Magnetization curves of an Ising model on the pyrochlore lattice, with J₁, J₂, J₃, J₃′ and J₄

The infinite pyrochlore lattice has sites (0,0,0), (1,1,0), (1,0,1), (0,1,1), repeated with periods (2,2,0), (2,0,2) and (0,2,2), with metric R² = x² + y² + z². Each site has a spin σ = ±1, and H = Σ J σᵢσⱼ, counting each pair once, with couplings labelled by symmetry class.

class | R² | example | pairs per site
1 | 2 | (0,0,0) to (1,1,0) | 3
2 | 6 | (0,0,0) to (2,−1,1) | 6
3 | 8 | (0,0,0) to (−2,2,0), no site at its midpoint | 3
3′ | 8 | (0,0,0) to (2,2,0), a site at its midpoint | 3
4 | 10 | (0,0,0) to (−3,1,0) | 6

Bound the least energy per site E₀ at each magnetization M from 0 to 1, for (J₁, J₂, J₃, J₃′, J₄) = (6, 1, −1, −3, 1), (−20, 7, 8, 4, −5), (12, −5, 6, −6, 5) and (6, 1, 1, 1, 1).

With spatial averages M = ⟨σ⟩ and C = ⟨σᵢσⱼ⟩, the energy per site is E = 3J₁C₁ + 6J₂C₂ + 3J₃C₃ + 3J₃′C₃′ + 6J₄C₄. An inequality that holds in every state of a small cluster can be averaged over all the cluster's symmetry images. That makes it a linear constraint on these moments in any configuration, periodic or not. Below, a, b, c, … are the values on a cluster's sites, in order, and brackets give the classes of their pairs. Coexisting domains of two structures attain the chord between their points (M, E). Kanamori's method proves a chord to be E₀ by writing E minus the chord as a sum of nonnegative terms.

For (6, 1, −1, −3, 1), E = 18C₁ + 6C₂ − 3C₃ − 9C₃′ + 6C₄. A search of periodic cells suggests these structures, with moments (M, C₁, C₂, C₃, C₃′, C₄):
I: σ = −1 only where y ≡ 1 mod 2 (4-site cell); (0, −1/3, −1/3, 1, 1, −1/3); E = −22
II: σ = −1 only where x − y − z ≡ 2 mod 4 (4-site cell); (1/2, 0, 0, 1, 1, 0); E = −12
III: σ = +1 everywhere; (1, 1, 1, 1, 1, 1); E = 18

On the right triangle a (3,−1,0), b (0,0,0), c (1,1,0) [bc in class 1; ac in 3; ab in 4], ⟨(a+b−c)²⟩ = 3 − 2C₁ − 2C₃ + 2C₄ ≥ 1, as the sum is odd, so L₁ = 1 − C₁ − C₃ + C₄ ≥ 0.
On the triangle a (4,0,0), b (2,2,0), c (1,0,1) [bc in 2; ab in 3; ac in 4], (a−b+c)² ≥ 1 gives L₂ = 1 − C₂ − C₃ + C₄ ≥ 0.
On (0,0,0), (2,2,0), (2,0,2) [bc in 3; ab, ac in 3′], (b+c−a)² ≥ 1 gives L₃ = 1 + C₃ − 2C₃′ ≥ 0.
On the tetrahedron a (−1,−1,0), b (0,0,0), c (1,0,1), d (0,1,1) [ab, bc, bd, cd in 1; ac, ad in 2], ⟨(a+b+c+d−1)²⟩ = 5 − 8M + 8C₁ + 4C₂ ≥ 1, so L₄ = 1 − 2M + 2C₁ + C₂ ≥ 0.
Chord I–II is exact, as E − (20M − 22) = 2L₁ + 4L₂ + 3L₃ + 10L₄ + 3(1 − C₃′) ≥ 0.
On (0,0,0), (2,−1,1) [in class 2], L₅ = ⟨(1−a)(1−b)⟩ = 1 − 2M + C₂ ≥ 0.
On (0,0,0), (1,1,0) [in class 1], L₆ = ⟨(1−a)(1−b)⟩ = 1 − 2M + C₁ ≥ 0.
Chord II–III is exact, as E − (60M − 42) = 6L₂ + 3L₃ + 12L₅ + 18L₆ + 3(1 − C₃′) ≥ 0.

So in a field, with energy E − hM, M = 0 for 0 < h < 20, M = 1/2 for 20 < h < 60 and M = 1 for h > 60. A linear program at fixed M also bounds E₀, starting from the range that the one-site moment leaves each term alone (Fréchet's inequalities). The table gives its bound at the M of I and II as larger clusters are admitted, and the worst gap there, relative to the 22 by which I beats a random arrangement with the same M, which has E = 0.

M | 0 | 1/2 | gap
each term alone (Fréchet) | −42 | −12 | 91%
plus L on ≤ 3 sites | −42 | −12 | 91%
plus L on ≤ 4 sites | −22 | −12 | 0

For (−20, 7, 8, 4, −5), E = −60C₁ + 42C₂ + 24C₃ + 12C₃′ − 30C₄. The candidates are:
IV: σ = −1 only where y ≡ 0, 1 mod 4 (8-site cell); (0, 1/3, −1/3, −1/3, −1/3, 1/3); E = −56
V: σ = −1 only at (0,0,0), (3,3,0), (3,0,3), (0,3,3), with periods (4,0,0), (0,4,0), (0,0,4) (16-site cell); (1/2, 1/2, 0, 0, 0, 1/2); E = −45
III: M = 1, E = −12

On (−1,−1,0), (0,0,0), (1,0,1) [ab, bc in 1; ac in 2], (a−b+c)² ≥ 1 gives L₇ = 1 − 2C₁ + C₂ ≥ 0.
On the sites of L₁, (a−b+c)² ≥ 1 gives L₈ = 1 − C₁ + C₃ − C₄ ≥ 0.
On (3,−1,0), (0,0,0), (1,0,1) [bc in 1; ac in 2; ab in 4], (a−b+c)² ≥ 1 gives L₉ = 1 − C₁ + C₂ − C₄ ≥ 0.
On the regular tetrahedron a (0,0,0), b (2,2,0), c (2,0,2), d (0,2,2) [bc, bd, cd in 3; ab, ac, ad in 3′], ⟨(a+b+c+d−1)²⟩ = 5 − 8M + 6C₃ + 6C₃′ ≥ 1, so L₁₀ = 2 − 4M + 3C₃ + 3C₃′ ≥ 0.
On a (2,−2,0), b (3,−1,0), c (0,0,0), d (1,1,0), e (2,0,2) [ab, cd in 1; be, de in 2; ac, bd in 3; ae, ce in 3′; ad, bc in 4], ⟨(b+d+e−a−c)²⟩ = 5 − 4C₁ + 4C₂ + 4C₃ − 4C₃′ − 4C₄ ≥ 1, so L₁₁ = 1 − C₁ + C₂ + C₃ − C₃′ − C₄ ≥ 0.
Chord IV–V is exact, as E − (22M − 56) = 15L₇ + 3L₈ + (45/2)L₉ + (11/2)L₁₀ + (9/2)L₁₁ ≥ 0.
On (0,0,0), (2,2,0) [in class 3′], L₁₂ = ⟨(1−a)(1−b)⟩ = 1 − 2M + C₃′ ≥ 0.
Chord V–III is exact, as E − (66M − 78) = 21L₅ + 15L₇ + 24L₈ + 6L₉ + 12L₁₂ ≥ 0.
So M = 0 for 0 < h < 22, M = 1/2 for 22 < h < 66 and M = 1 for h > 66. At M = 0 the linear program's bound, with Fréchet's inequalities always kept, drops from −56 to −76 without L₇, −60 without L₈, −78 without L₉, −78 without L₁₀ and −60 without L₁₁. No other single L matters there.

For (12, −5, 6, −6, 5), E = 36C₁ − 30C₂ + 18C₃ − 18C₃′ + 30C₄. The candidates are:
VI: σ = −1 only where 2x + y ≡ 0, 1 mod 4 (8-site cell); (0, −1/3, 1/3, −1/3, −1/3, −1/3); E = −32
VII: σ = −1 only at (0,0,0), (3,2,1), (1,3,2), (2,1,3), with periods (4,0,0), (0,4,0), (0,0,4) (16-site cell); (1/2, 0, 1/2, 0, 0, 0); E = −15
III: M = 1, E = 36

On the tetrahedron a (0,0,0), b (−3,1,0), c (−3,0,1), d (0,1,1) [ad, bc in 1; ab, ac, bd, cd in 4], ⟨(a+b+c+d−1)²⟩ = 5 − 8M + 4C₁ + 8C₄ ≥ 1, so L₁₃ = 1 − 2M + C₁ + 2C₄ ≥ 0.
On the rectangle a (2,−2,0), b (3,−1,0), c (0,0,0), d (1,1,0) [ab, cd in 1; ac, bd in 3; ad, bc in 4], ⟨(a+b+c+d−1)²⟩ = 5 − 8M + 4C₁ + 4C₃ + 4C₄ ≥ 1, so L₁₄ = 1 − 2M + C₁ + C₃ + C₄ ≥ 0.
On the regular tetrahedron a (0,0,0), b (1,1,0), c (1,0,1), d (0,1,1) [all pairs in class 1], ⟨(a+b+c+d−1)²⟩ = 5 − 8M + 12C₁ ≥ 1, so L₁₅ = 1 − 2M + 3C₁ ≥ 0.
On a (2,1,−1), b (0,0,0), c (1,1,0), d (2,2,0), e (2,−1,1), f (0,1,1), g (2,0,2), add these lines, whose means follow the arrows:
  ad + bc + bf + cf + eg − (ac + cd) → 3C₁
  −(ab + be + ce + cg + df + fg) → −6C₂
  ae + dg → 2C₃
  −(af + bd + bg + ef) → −4C₃′
  ag + de → 2C₄
Over 2⁷ states the least sum is −3, so L₁₆ = 3 + 3C₁ − 6C₂ + 2C₃ − 4C₃′ + 2C₄ ≥ 0.
Chord VI–VII is exact, as E − (34M − 32) = (2/3)L₁₀ + 7L₁₃ + 6L₁₄ + (8/3)L₁₅ + 5L₁₆ ≥ 0.
On (0,0,0), (−3,1,0) [in class 4], L₁₇ = ⟨(1−a)(1−b)⟩ = 1 − 2M + C₄ ≥ 0.
On (0,0,0), (−2,2,0) [in class 3], L₁₈ = ⟨(1−a)(1−b)⟩ = 1 − 2M + C₃ ≥ 0.
Chord VII–III is exact, as E − (102M − 66) = 21L₆ + 2L₁₂ + 5L₁₆ + 20L₁₇ + 8L₁₈ ≥ 0.
So M = 0 for 0 < h < 34, M = 1/2 for 34 < h < 102 and M = 1 for h > 102. At M = 0 the linear program's bound drops from −32 to −100/3 without L₁₀, −38 without L₁₃, −104/3 without L₁₄, −384/11 without L₁₅ and −64 without L₁₆. No other single L matters there.

For (6, 1, 1, 1, 1), E = 18C₁ + 6C₂ + 3C₃ + 3C₃′ + 6C₄. The candidates are:
VI: M = 0, E = −8
VIII: σ = −1 only where 3y + 2z ≡ 0, 1, 4, 5, 8 mod 12 (24-site cell); (1/6, −2/9, 2/9, −2/9, −2/9, −2/9); E = −16/3
IX: σ = −1 only at (3,3,−4), (0,1,−3), (2,3,−3), (2,0,−2), (1,2,−1), (0,0,0), (3,3,0), (0,1,1), (2,0,2), (2,1,3), (1,2,3), (3,3,4), (0,1,5), (2,0,6), (0,2,6), (1,2,7), with periods (4,0,0), (0,4,0), (0,0,12) (48-site cell); (1/3, −1/9, 5/18, −1/9, −1/9, −1/9); E = −5/3
VII: M = 1/2, E = 3
X: σ = −1 only at (2,3,−3), (3,1,−2), (0,0,0), (2,3,1), (1,2,3), (0,0,4), (3,1,6), (1,2,7), with periods (4,0,0), (0,4,0), (0,0,12) (48-site cell); (2/3, 1/3, 1/2, 1/3, 1/3, 1/3); E = 13
XI: σ = −1 only where 3x − z ≡ 0 mod 12 (24-site cell); (5/6, 2/3, 2/3, 2/3, 2/3, 2/3); E = 24
III: M = 1, E = 36

On a (2,1,−1), b (0,0,0), c (1,1,0), d (2,2,0), e (2,−1,1), f (1,0,1), g (0,1,1), k (2,0,2), add:
  −(a + b + c + d + e + f + g + k) → −8M
  ac + ad + bc + bf + bg + cd + cf + cg + ef + ek + fg + fk → 12C₁
  ab + af + be + ce + ck + df + dg + gk → 8C₂
  ae + dk → 2C₃
  ag + bd + bk + eg → 4C₃′
  ak + de → 2C₄
Over 2⁸ states the least sum is −4, so L₁₉ = 2 − 4M + 6C₁ + 4C₂ + C₃ + 2C₃′ + C₄ ≥ 0.
Chord VI–VIII is exact, as E − (16M − 8) = (3/2)L₁₃ + (3/2)L₁₄ + 2L₁₅ + (3/2)L₁₉ ≥ 0.
On a (2,1,−1), b (1,2,−1), c (0,0,0), d (1,1,0), e (2,2,0), f (1,0,1), g (0,1,1), add:
  −2(a + b + c + d + e + f + g) → −14M
  ab + ad + ae + bd + be + cd + cf + cg + de + df + dg + fg → 12C₁
  ac + af + bc + bg + ef + eg → 6C₂
  ag + bf + ce → 3C₃′
Over 2⁷ states the least sum is −5, so L₂₀ = 5 − 14M + 12C₁ + 6C₂ + 3C₃′ ≥ 0.
On the sites of L₁₉, add:
  −3(a + b + c + d + e + f + g + k) → −24M
  ac + ad + bc + bf + bg + cd + cf + cg + ef + ek + fg + fk → 12C₁
  ab + af + be + ce + ck + df + dg + gk → 8C₂
  ae + dk → 2C₃
  ag + bd + bk + eg → 4C₃′
  ak + de → 2C₄
Over 2⁸ states the least sum is −8, so L₂₁ = 4 − 12M + 6C₁ + 4C₂ + C₃ + 2C₃′ + C₄ ≥ 0.
On a (3,0,−1), b (2,1,−1), c (3,−1,0), d (0,0,0), e (1,1,0), f (2,2,0), g (2,−1,1), k (1,0,1), l (2,0,2), add:
  −2(a + b + c + d + e + f + g + k + l) → −18M
  ab + ac + be + bf + cg + de + dk + ef + ek + gk + gl + kl → 12C₁
  ae + af + ag + bc + bd + bk + ck + cl + dg + eg + el + fk → 12C₂
  ak + bg + ce + fl → 4C₃
  df + dl → 2C₃′
  ad + al + bl + cd + cf + fg → 6C₄
Over 2⁹ states the least sum is −6, so L₂₂ = 3 − 9M + 6C₁ + 6C₂ + 2C₃ + C₃′ + 3C₄ ≥ 0.
Chord VIII–IX is not proved: E − (22M − 382/41) = (20/41)L₁₀ + (153/82)L₁₃ + (237/82)L₁₅ + (9/41)L₂₀ + (3/41)L₂₁ + (30/41)L₂₂ ≥ 0 falls 13/41 short, at moments (11/41, −19/123, 25/123, −13/123, −25/123, −19/123) for which no structure was found.
Chord IX–VII is exact, as E − (28M − 11) = (3/2)L₁₃ + (3/2)L₁₄ + 2L₁₅ + (3/2)L₂₁ ≥ 0.
On a (3,−1,0), b (4,0,0), c (1,1,0), d (2,2,0), e (2,−1,1), f (1,0,1), g (4,1,1), k (3,2,1), add:
  −5(a + b + c + d + e + f + g + k) → −40M
  ab + ae + bg + cd + cf + dk + ef + gk → 8C₁
  af + ag + be + bk + ce + ck + df + dg → 8C₂
  ac + bd + eg + fk → 4C₃
  ad + ak + bc + bf + cg + de + ek + fg → 8C₄
Over 2⁸ states the least sum is −16, so L₂₃ = 4 − 10M + 2C₁ + 2C₂ + C₃ + 2C₄ ≥ 0.
Chord VII–X is exact, as E − (60M − 27) = 12L₆ + 3L₁₂ + 3L₂₃ ≥ 0.
On a (1,1,0), b (2,2,0), c (1,0,1), d (0,1,1), e (3,2,1), f (2,3,1), g (2,0,2), k (3,1,2), l (0,2,2), m (1,3,2), add:
  −7(a + b + c + d + e + f + g + k + l + m) → −70M
  ab + ac + ad + be + bf + cd + cg + dl + ef + ek + fm + gk + lm → 13C₁
  ae + af + ag + al + bc + bd + bk + bm + ck + cl + dg + dm + eg + em + fk + fl → 16C₂
  ak + am + bg + bl + ce + df + gl + km → 8C₃
  cf + cm + de + dk + el + fg + gm + kl → 8C₄
Over 2¹⁰ states the least sum is −29, so L₂₄ = 29 − 70M + 13C₁ + 16C₂ + 8C₃ + 8C₄ ≥ 0.
Chord X–XI is not proved: E − (66M − 156/5) = (6/5)L₅ + (141/10)L₆ + 3L₁₂ + (18/5)L₁₇ + (3/5)L₁₈ + (3/10)L₂₄ ≥ 0 falls 1/5 short, at moments (4/5, 3/5, 3/5, 3/5, 3/5, 3/5) for which no structure was found.
Chord XI–III is exact, as E − (72M − 36) = 6L₅ + 18L₆ + 3L₁₂ + 6L₁₇ + 3L₁₈ ≥ 0.
So M = 0 for 0 < h < 16, M = 1/2 for 28 < h < 60 and M = 1 for h > 72. This leaves out the structures next to an unproved chord. At M = 0 the linear program's bound drops from −8 to −861/95 without L₁₃, −576/67 without L₁₅ and −37/4 without L₁₉. No other single L matters there.

The searches whose results were kept took 2 s.